Bounds from concavity in the t–J model on the strained honeycomb lattice at n = 7/8

Spin-½ electrons move on an infinite two-dimensional lattice with sites A and B in each cell, and the operators c are projected so that no site is doubly occupied. Each cell's bonds, with the far end's cell offset in brackets, are of two types:
  α (zigzag chains): B–A(1,0), B–A(0,1), with t = 1, J = 1.5
  β (between chains): A–B, with t = 1.5, J = 3.38
Each site has three bonds.

  H = Σ_bonds [−t T_ij + J(S_i·S_j − (1/4) n_i n_j)],

with T_ij = Σ_σ (c†_iσ c_jσ + h.c.), n_i = n_i↑ + n_i↓ and S_i the spin at i. There are n = 7/8 electrons per site, or 7/4 per cell, and e is the ground-state energy per site. Let x = 1.5 be the hopping on the β bonds. What do energy bounds at other values of x prove about w = ⟨∂H/∂x⟩ per site, in any ground state at x = 1.5?

Bounds on e and w are rounded outwards (lower ones down, upper ones up). Gaps come from the printed numbers.

Here w = −0.5⟨T_ij on β bonds⟩, averaged over equivalent terms. The ground state at x = 1.5 is a trial state at any other x, so e(x) ≤ e(1.5) + (x − 1.5)w. A lower bound at a larger x therefore limits w from below, and one at a smaller x from above.

Lower bounds come from Anderson's argument. In a symmetry-averaged state equivalent terms have equal means, so one cell of H − μ Σ n_i has the same mean as any cluster operator h with the same total coefficient for each type of term. That mean is at least the lowest level of h over all particle numbers. All sites are equivalent. The coefficients are optimized on the sites A00 B00 A01 B01 A10, and then on A01 B01 A02 B02 B10 A11 B11 A12 B12 A21, there with T_ij and S_i·S_j allowed on further pairs, in 6 s a point. Sites are named by position, so B10 is site B of cell (1,0). Upper bounds are from mean-field states or strips in matrix-product states of bond dimension up to 64. The gap between the two is given relative to the energy that the upper bound gains over uncorrelated sites, filled at random.

At x = 1.5, with sites numbered from 1 as listed, the coefficients on five sites, at μ = −1.09, round to
  h = −1.28 T_23 − 0.72 T_25 − 0.79 T_12 − 0.71 T_34 + 1.71 S_2·S_3 + 1.29 S_2·S_5 + 2.58 S_1·S_2 + 0.8 S_3·S_4 − 0.26 n_2 n_3 − 0.49 n_2 n_5 − 0.155 n_1 n_2 − 0.69 n_3 n_4 + 0.43 n_1 + 0.89 n_2 + 0.2 n_3 + 0.55 n_4 + 0.11 n_5.
With 0, 1, 2, … electrons the lowest levels are about 0.00, −1.25, −2.14, −2.272, −2.310, −2.311. The proved minimum gives e ≥ [−2.3110 − 1.09 × 1.75]/2 ≥ −2.110.

At x = 3, the coefficients on five sites, at μ = 0.36, round to
  h = −1.31 T_23 − 0.69 T_25 − 1.57 T_12 − 1.43 T_34 + 1.7 S_2·S_3 + 1.3 S_2·S_5 + 2.53 S_1·S_2 + 0.85 S_3·S_4 − 0.51 n_2 n_3 − 0.24 n_2 n_5 − 0.15 n_1 n_2 − 0.695 n_3 n_4 − 0.36 n_1 + 0.08 n_2 − 0.24 n_3 − 0.09 n_4 − 0.11 n_5.
The levels are about 0.00, −2.50, −4.40, −5.06, −5.216, −5.213. The proved minimum gives e ≥ [−5.2156 + 0.36 × 1.75]/2 ≥ −2.293.

The table's other lower bounds, including all those on 10 sites, come from separate certificates that are not shown. Unless stated otherwise, what follows uses the better lower bound in each row.
x | lower bound, 5 sites | lower bound, 10 sites | upper bound | uncorrelated sites | gap
0 | −2.017 | −1.938 | – | – | –
0.375 | −2.024 | −1.941 | – | – | –
0.75 | −2.041 | −1.956 | −1.746 | −0.611 | 19%
1.125 | −2.068 | −1.985 | – | – | –
1.5 | −2.110 | −2.023 | −1.928 | −0.611 | 7.2%
2.25 | −2.201 | −2.109 | – | – | –
3 | −2.293 | −2.200 | −2.094 | −0.611 | 7.1%
4.5 | −2.478 | −2.383 | – | – | –
6 | −2.664 | −2.569 | – | – | –

The chords from x = 1.5 are:
  to 0: w ≤ (−1.928 + 1.938)/1.5 ≤ 0.007
  to 0.375: w ≤ (−1.928 + 1.941)/1.125 ≤ 0.012
  to 0.75: w ≤ (−1.928 + 1.956)/0.75 ≤ 0.038
  to 1.125: w ≤ (−1.928 + 1.985)/0.375 ≤ 0.152
  to 2.25: w ≥ (−2.109 + 1.928)/0.75 ≥ −0.242
  to 3: w ≥ (−2.200 + 1.928)/1.5 ≥ −0.182
  to 4.5: w ≥ (−2.383 + 1.928)/3 ≥ −0.152
  to 6: w ≥ (−2.569 + 1.928)/4.5 ≥ −0.143
So −0.143 ≤ w ≤ 0.007, from x = 6 and 0. The trial state has −0.091 (uncertified). With five sites the range is −0.164 to 0.060. The short chord to 2.25 is not the best, and over so small a step the gap 0.095 amounts to 0.13 in w.

At x = 0.75 the best chords go to 6 and 0: w ≥ (−2.569 + 1.746)/5.25 ≥ −0.157 and w ≤ (−1.746 + 1.938)/0.75 ≤ 0.256, against −0.014 in the trial state.
At x = 3 the best chords go to 6 and 0.75: w ≥ (−2.569 + 2.094)/3 ≥ −0.159 and w ≤ (−2.094 + 1.956)/2.25 ≤ −0.061, against −0.121 in the trial state.
These two ranges overlap, so they do not prove that w changes at all. Concavity also fills in the table: e(1.875) is at least the average of −2.023 and −2.109, so at least −2.066, and at most −1.928 + 0.375 × (0.007) ≤ −1.925.